A sum of squares for a multi-spin Ising model in a transverse field on a square pyramid

Each site has a spin ½ with Pauli matrices X, Y, Z, and a string is a product of these. Enclose the lowest eigenvalue E₀ of
  (a) H = Z₁Z₂Z₃Z₄ + 4Z₁Z₂Z₅ + 4Z₁Z₄Z₅ + 4Z₂Z₃Z₅ + 4Z₃Z₄Z₅ − 4X₁ − 4X₂ − 4X₃ − 4X₄ − 2X₅
  (b) H = −Z₁Z₂Z₃Z₄ − Z₁Z₂Z₅ − Z₁Z₄Z₅ − 3Z₂Z₃Z₅ − Z₃Z₄Z₅ − X₁ − 5X₂ − 5X₃ − X₄ − X₅

Bounds are rounded outwards (lower ones down, upper ones up). Unless stated otherwise, percentages come from the rounded numbers as printed.

(a) Giving each term its own lowest eigenvalue, E₀ ≥ −35. The aim is to write the energy as a constant plus squares A†A, whose means cannot be negative. H is unchanged by the site permutations (1 2 3 4) and (1 3). Average the ground state over the group that these generate, and write ≃ between operators that then have equal means. Then H ≃ Z₁Z₂Z₃Z₄ + 16Z₁Z₂Z₅ − 16X₁ − 2X₅. In A†A, two strings with real coefficients leave a cross term only if they commute, and a relative factor i reverses that. Take
  A₁ = 4 + Z₁Z₂Z₅ + 16Z₃Z₄Z₅ + 4X₃ − 13iY₃Z₄Z₅ − iZ₁Y₄Z₅ − iZ₁Z₄Y₅ + 4Z₂Z₄
    A₁†A₁ = 476 + 8Z₁Z₂Z₅ + 232Z₃Z₄Z₅ − 384X₃ + 32Z₂Z₄ + 32Z₁Z₂Z₃Z₄ + 8Z₁Z₂X₃Z₅ − 2Z₂Z₄X₅ + 8Z₁Z₄Z₅ − 32Z₁Z₃X₄ − 32Z₁Z₃X₅ + 128Z₂Z₃Z₅ + 32Z₂X₃Z₄ + 2X₄X₅ − 8Z₁Z₂X₄Z₅ ≃ 476 + 376Z₁Z₂Z₅ − 384X₁ + 32Z₁Z₃ + 32Z₁Z₂Z₃Z₄ − 34Z₁Z₃X₅ + 2X₁X₅
  A₂ = 2Z₂Z₃Z₅ − Z₃Z₄Z₅ − 2iZ₂Z₃Y₅ + iZ₃Z₄Y₅
    A₂†A₂ = 10 − 8Z₂Z₄ − 10X₅ + 8Z₂Z₄X₅ ≃ 10 − 8Z₁Z₃ − 10X₅ + 8Z₁Z₃X₅
Let W = A₁†A₁ + 4A₂†A₂, and compare it with the energy term by term:
operator | coefficient in W | in 24H
Z₁Z₂Z₃Z₄ | 32 | 24
Z₁Z₂Z₅ | 376 | 384
X₁ | −384 | −384
X₅ | 4·(−10) = −40 | −48
Z₁Z₃ | 32 + 4·(−8) = 0 | 0
Z₁Z₃X₅ | −34 + 4·8 = −2 | 0
X₁X₅ | 2 | 0
1 | 476 + 4·10 = 516 | 0
So 24H ≃ W − 516 − 8Z₁Z₂Z₃Z₄ + 8Z₁Z₂Z₅ − 8X₅ + 2Z₁Z₃X₅ − 2X₁X₅. As ⟨W⟩ ≥ 0 and no string's mean exceeds 1 in size, E₀ ≥ (−516 − 8 − 8 − 8 − 2 − 2)/24 = −68/3 ≥ −22.6667.

For an upper bound, start from the state with X₁ = X₂ = X₃ = X₄ = X₅ = 1. With c = cos θ and s = sin θ, U = exp(iθG/2) has U†PU = cP + i·sPG if P anticommutes with G. Apply U in turn for
  G = Z₁Z₄Y₅, c₁ = 12/13, s₁ = −5/13
  G = Z₁Y₂Z₅, c₂ = 12/13, s₂ = −5/13
  G = Z₂Y₃Z₅, c₃ = 12/13, s₃ = −5/13
  G = Z₃Y₄Z₅, c₄ = 12/13, s₄ = −5/13
Only products of the fixed strings have nonzero means in the starting state, so ⟨Z₁Z₂Z₃Z₄⟩ = s₁s₃c₄ + c₁s₂s₄ = 600/2197, ⟨Z₁Z₂Z₅⟩ = s₂ = −5/13, ⟨Z₁Z₄Z₅⟩ = s₁c₄ + c₁s₂s₃s₄ = −11640/28561, ⟨Z₂Z₃Z₅⟩ = s₃ = −5/13, ⟨Z₃Z₄Z₅⟩ = s₁s₂s₃c₄ + c₁s₄ = −11640/28561, ⟨X₁⟩ = c₁c₂ = 144/169, ⟨X₂⟩ = c₂c₃ = 144/169, ⟨X₃⟩ = c₃c₄ = 144/169, ⟨X₄⟩ = c₁c₄ − s₁s₂s₃s₄ = 23711/28561, ⟨X₅⟩ = c₁c₂c₃c₄ = 20736/28561. This gives ⟨H⟩ = 600/2197 + 4·(−5/13) + 4·(−11640/28561) + 4·(−5/13) + 4·(−11640/28561) − 4·(144/169) − 4·(144/169) − 4·(144/169) − 4·(23711/28561) − 2·(20736/28561) ≤ −21.0618.

Hence −22.6667 ≤ E₀ ≤ −21.0618, a gap of 7.6% of the trial energy's depth below the spectrum's mean (at 0). Numerically (uncertified) E₀ ≈ −21.6561, so the lower bound has 63% of the slack. Of the unrounded lower bound's slack in the ground state, in shares rounded to add up, the squares in turn hold 29%, 11%, and the leftover terms 60%.

(b) Term by term, E₀ ≥ −20. H is unchanged by the site permutation (1 4)(2 3). Average the ground state over the group that this generates, and write ≃ between operators that then have equal means. Then H ≃ −Z₁Z₂Z₃Z₄ − 2Z₁Z₂Z₅ − Z₁Z₄Z₅ − 3Z₂Z₃Z₅ − 2X₁ − 10X₂ − X₅. Take
  A₁ = 6 − 3Z₁Z₄Z₅ − Z₃Z₄Z₅ − 4X₄ − 2X₅
    A₁² = 66 − 36Z₁Z₄Z₅ − 12Z₃Z₄Z₅ − 48X₄ − 24X₅ + 6Z₁Z₃ + 16X₄X₅ ≃ 66 − 36Z₁Z₄Z₅ − 12Z₁Z₂Z₅ − 48X₁ − 24X₅ + 6Z₁Z₃ + 16X₁X₅
  A₂ = 10Z₂ − Z₄ − 10iY₂ − 2Z₁Z₅ − 3Z₃Z₅ − Z₁Z₃Z₄
    A₂†A₂ = 215 − 20Z₂Z₄ − 200X₂ − 40Z₁Z₂Z₅ − 60Z₂Z₃Z₅ − 20Z₁Z₂Z₃Z₄ + 10Z₁Z₄Z₅ + 10Z₃Z₄Z₅ + 14Z₁Z₃ ≃ 215 − 6Z₁Z₃ − 200X₂ − 30Z₁Z₂Z₅ − 60Z₂Z₃Z₅ − 20Z₁Z₂Z₃Z₄ + 10Z₁Z₄Z₅
Let W = 5A₁² + 6A₂†A₂:
operator | in W | in 120H
Z₁Z₂Z₃Z₄ | 6·(−20) = −120 | −120
Z₁Z₂Z₅ | 5·(−12) + 6·(−30) = −240 | −240
Z₁Z₄Z₅ | 5·(−36) + 6·10 = −120 | −120
Z₂Z₃Z₅ | 6·(−60) = −360 | −360
X₁ | 5·(−48) = −240 | −240
X₂ | 6·(−200) = −1200 | −1200
X₅ | 5·(−24) = −120 | −120
Z₁Z₃ | 5·6 + 6·(−6) = −6 | 0
X₁X₅ | 5·16 = 80 | 0
1 | 5·66 + 6·215 = 1620 | 0
So 120H ≃ W − 1620 + 6Z₁Z₃ − 80X₁X₅. Thus E₀ ≥ (−1620 − 6 − 80)/120 = −853/60 ≥ −14.2167.

For an upper bound, start from the state with X₁ = X₂ = X₃ = X₄ = X₅ = 1. Apply U in turn for
  G = Y₂Z₃Z₅, c₁ = 24/25, s₁ = 7/25
  G = Y₁Z₄Z₅, c₂ = 12/13, s₂ = 5/13
Then ⟨Z₁Z₂Z₃Z₄⟩ = s₁s₂ = 7/65, ⟨Z₁Z₂Z₅⟩ = ⟨Z₃Z₄Z₅⟩ = 0, ⟨Z₁Z₄Z₅⟩ = s₂ = 5/13, ⟨Z₂Z₃Z₅⟩ = s₁ = 7/25, ⟨X₁⟩ = ⟨X₄⟩ = c₂ = 12/13, ⟨X₂⟩ = ⟨X₃⟩ = c₁ = 24/25, ⟨X₅⟩ = c₁c₂ = 288/325. This gives ⟨H⟩ = −7/65 − 5/13 − 3·(7/25) − 12/13 − 5·(24/25) − 5·(24/25) − 12/13 − 288/325 = −4441/325 ≤ −13.6646.

Hence −14.2167 ≤ E₀ ≤ −13.6646, a gap of 4.0% of the trial energy's depth below the spectrum's mean (at 0). Numerically E₀ ≈ −13.9373, so the lower bound has 51% of the slack. The squares hold 15%, 46%, and the leftover terms 39%.